Shooting with a truncated series for a quadratic-plus-quartic potential on the half-line

(a) A particle on the half-line x > 0, with ψ(0) = 0, has H = −d²/dx² + V with V = 4x⁴ + x²/4 (ħ²/2m = 1). E₀ is its lowest energy. Enclose E₀ with a few terms of a Taylor series.
(b) As in (a), with V = 4x⁴ + x²/2.

Bounds are rounded outwards (lower ones down, upper ones up). Gaps and percentages come from the rounded numbers as printed.

(a) Writing ψ = xf(x) makes f a radial function in 3 dimensions, with ∇²f = f″ + 2f′/x and weight x².

Solve (H − E)Pφ = 0 by a series P = Σcₙxⁿ with c₀ = 1, and cut it off, leaving (H − E)Pφ = Rφ. If P > 0 and R ≥ 0, Barta's inequality gives E₀ ≥ E. If R ≤ 0 up to a first zero of P, then Pφ cut off there is a trial state, and E₀ ≤ E.

With E = 11/2 and φ = e^(−7x²/4), n(n + 1)cₙ = (7n − 9)cₙ₋₂ − 12cₙ₋₄ + 4cₙ₋₆. So c₂ = 5/6 and c₄ = (95/6 − 12)/20 = 23/120. Stopping there,
  P = 23x⁴/120 + 5x²/6 + 1 > 0
  R = 23x⁸/30 + 31x⁶/30 + 13x⁴/40 ≥ 0
so E₀ ≥ 11/2 = 5.5.

With E = 32/5 and φ = e^(−5x²/4), n(n + 1)cₙ = (5n − 89/10)cₙ₋₂ − 6cₙ₋₄ + 4cₙ₋₆. So c₂ = (11/10)/6 = 11/60 and c₄ = (407/200 − 6)/20 = −793/4000. Stopping there,
  P(2) = 1 + 11/15 − 793/250 < 0
  −R = 793x⁸/1000 − 11537x⁶/6000 + 51323x⁴/40000 = (793/1000)x⁴(x² − 5/4)² + 179x⁶/3000 + 3521x⁴/80000 ≥ 0 up to x = 2
so E₀ ≤ 32/5 = 6.4.

So 5.50 ≤ E₀ ≤ 6.40, a gap of 15% of the zero-point energy. Numerically (uncertified) E₀ ≈ 6.173. On the same scale the lower bound misses it by 11%, and the upper by 3.7%.

(b) With E = 17/3 and φ = e^(−7x²/4), n(n + 1)cₙ = (7n − 55/6)cₙ₋₂ − (47/4)cₙ₋₄ + 4cₙ₋₆. So c₂ = (29/6)/6 = 29/36 and c₄ = (3277/216 − 47/4)/20 = 739/4320. Stopping there,
  P = 739x⁴/4320 + 29x²/36 + 1 > 0
  R = 739x⁸/1080 + 20947x⁶/17280 + 3923x⁴/25920 ≥ 0
so E₀ ≥ 17/3 > 5.66.

With E = 6 and φ = e^(−3x²/2), n(n + 1)cₙ = (6n − 9)cₙ₋₂ − (17/2)cₙ₋₄ + 4cₙ₋₆. So c₂ = 3/6 = 1/2, c₄ = (15/2 − 17/2)/20 = −1/20, c₆ = (−27/20 − 17/4 + 4)/42 = −4/105 and c₈ = (−52/35 + 17/40 + 2)/72 = 263/20160. Stopping there,
  P = 263x⁸/20160 − 4x⁶/105 − x⁴/20 + x²/2 + 1 = (x² − 4)²(263x⁴/20160 + x²/16 + 1/16) + 19x⁶/5040 + 901x⁴/5040 > 0
  R = 263x¹²/5040 − 2123x¹⁰/8064 + 5303x⁸/6720 = (263/5040)x⁸(x² − 7/2)² + 457x¹⁰/4480 + 1511x⁸/10080 ≥ 0
so E₀ ≥ 6.

With E = 13/2 and φ = e^(−5x²/4), n(n + 1)cₙ = (5n − 9)cₙ₋₂ − (23/4)cₙ₋₄ + 4cₙ₋₆. So c₂ = 1/6 and c₄ = (11/6 − 23/4)/20 = −47/240. Stopping there,
  P(2) = 1 + 2/3 − 47/15 < 0
  −R = 47x⁸/60 − 1721x⁶/960 + 257x⁴/240 = (47/60)x⁴(x² − 1721/1504)² + 43461x⁴/962560 ≥ 0 up to x = 2
so E₀ ≤ 13/2 = 6.5.

So 6.00 ≤ E₀ ≤ 6.50, a gap of 7.9% of the zero-point energy. Numerically (uncertified) E₀ ≈ 6.312. On the same scale the lower bounds 5.66 and 6.00 miss it by 10% and 4.9%, and the upper by 3.0%.